Effective mass along ∇z from the ground state's density, in a hexagonal lattice with space group P6₃/mmc

In the infinite continuum, H = −∇² + (∇²√ρ)/√ρ has ground state √ρ, where

ρ = 1 + 0.5 C₁ + 0.4 C₂
C₁ = [sin x − sin y − sin(x − y)] sin z
C₂ = cos(2x − y) + cos(x − 2y) + cos(x + y)

The coordinates are the phases of the reciprocal basis vectors, in which ∇² = ∂x² + ∂x∂y + ∂y² + 0.5∂z². For small k along ∇z the lowest band is φ|k|². Bound φ = m/m*, which is also a mean-field condensate's superfluid fraction at this density.

Bounds are rounded outwards (lower ones down, upper ones up). Percentages come from the printed numbers.

For periodic u, the state √ρ exp(iκ(z + u)) has energy κ²J, where J = ⟨ρ|∇(z + u)|²⟩ is a mean over the cell. The best u is exact to order κ², so φ = min J/0.5. Subdividing the cell proves 0.08 ≤ ρ ≤ 3.5, so φ ≥ 0.08. By Cauchy–Schwarz, any conserved current also gives a lower bound. A uniform one gives φ ≥ 1/⟨1/ρ⟩ ≥ 0.62, and straight streamlines (Leggett) the mean of each line's harmonic mean, φ ≥ 0.81. At fixed z, ρ averages to 1, so no u(z) improves on φ ≤ 1.

Any u has a residual r = ∇·ρ∇(z + u), and correcting it would lower J by exactly ⟨r (−∇·ρ∇)⁻¹ r⟩. Replacing ρ there by its extremes puts the minimum between J − R/0.08 and J − R/3.5, where R = ⟨r (−∇²)⁻¹ r⟩. These seven waves are needed, with −∇²f = tf:

wave | t | mean square
f₁ = [sin x − sin y − sin(x − y)] cos z | 1.5 | 3/4
f₂ = sin 2z | 2 | 1/2
f₃ = [cos x + cos y + cos(x − y)] sin 2z | 3 | 3/4
f₄ = [sin 2x − sin 2y − sin(2x − 2y)] cos z | 4.5 | 3/4
f₅ = [cos(2x − y) + cos(x − 2y) + cos(x + y)] sin 2z | 5 | 3/4
f₆ = [cos 2x + cos 2y + cos(2x − 2y)] sin 2z | 6 | 3/4
f₇ = [sin(3x − 2y) − sin(3x − y) + sin(2x − 3y) − sin(2x + y) − sin(x − 3y) + sin(x + 2y)] cos z | 7.5 | 3/2

∇z·∇C₁ = 0.5 f₁ and ∇z·∇C₂ = 0. So u = 0 has r = 0.25 f₁ and R = 0.25²×(3/4)/1.5 ≈ 0.03125, giving 0.218 ≤ φ ≤ 0.983, which gains nothing from below. Next vary u in f₁.

−∇·(C₁∇f₁) = (3/4) f₂ − (3/4) f₃ + (5/4) f₅ − (3/4) f₆
−∇·(C₂∇f₁) = −(3/2) f₄ − (3/2) f₇

With coefficient c₁, J = 0.5 − 0.375 c₁ + 1.125 c₁². Near its minimum, u = 0.17 f₁ has J ≈ 0.469 and
r = −0.005 f₁ − 0.06375 f₂ + 0.06375 f₃ + 0.102 f₄ − 0.10625 f₅ + 0.06375 f₆ + 0.102 f₇.
Then R ≈ 0.00806 (its largest parts being 26% from f₇, 22% from f₄ and 21% from f₅), so 0.73 ≤ φ ≤ 0.94. The best u has the symmetry of ∇z·∇ρ, and all such waves up to a cutoff give:

symmetrized waves in u | J/0.5 ≤ | φ ≥ | φ ≤ | width/(1 − φ) | time
1 with t ≤ 1.5 | 0.94 | 0.74 | 0.94 | 258% | 1 ms
3 with t ≤ 3 | 0.94 | 0.79 | 0.94 | 193% | 0.9 ms
7 with t ≤ 6 | 0.928 | 0.876 | 0.927 | 66% | 6 ms
16 with t ≤ 11.5 | 0.924 | 0.912 | 0.924 | 15% | 4 ms
37 with t ≤ 21 | 0.9228 | 0.9191 | 0.9227 | 4.6% | 1 ms
82 with t ≤ 38 | 0.92247 | 0.92210 | 0.92247 | 0.48% | 6 ms
182 with t ≤ 67 | 0.922432 | 0.922389 | 0.922431 | 0.054% | 9 ms
401 with t ≤ 115.5 | 0.9224264 | 0.9224242 | 0.9224263 | 0.0027% | 23 ms

So 1.0840974 ≤ m*/m ≤ 1.0841000. Second order in ρ − 1 gives 1 − 0.03125/0.5, which is provably too high, by about 19% of 1 − φ. Along ∇x, φ lies in [0.8236, 0.8238], so that direction is heavier.

Changing the modulation gives:

ρ | second order | certified φ
1 + 0.25 C₁ + 0.2 C₂ | 0.9844 | [0.9835, 0.9836]
1 + 0.4 C₂ | 1 | 1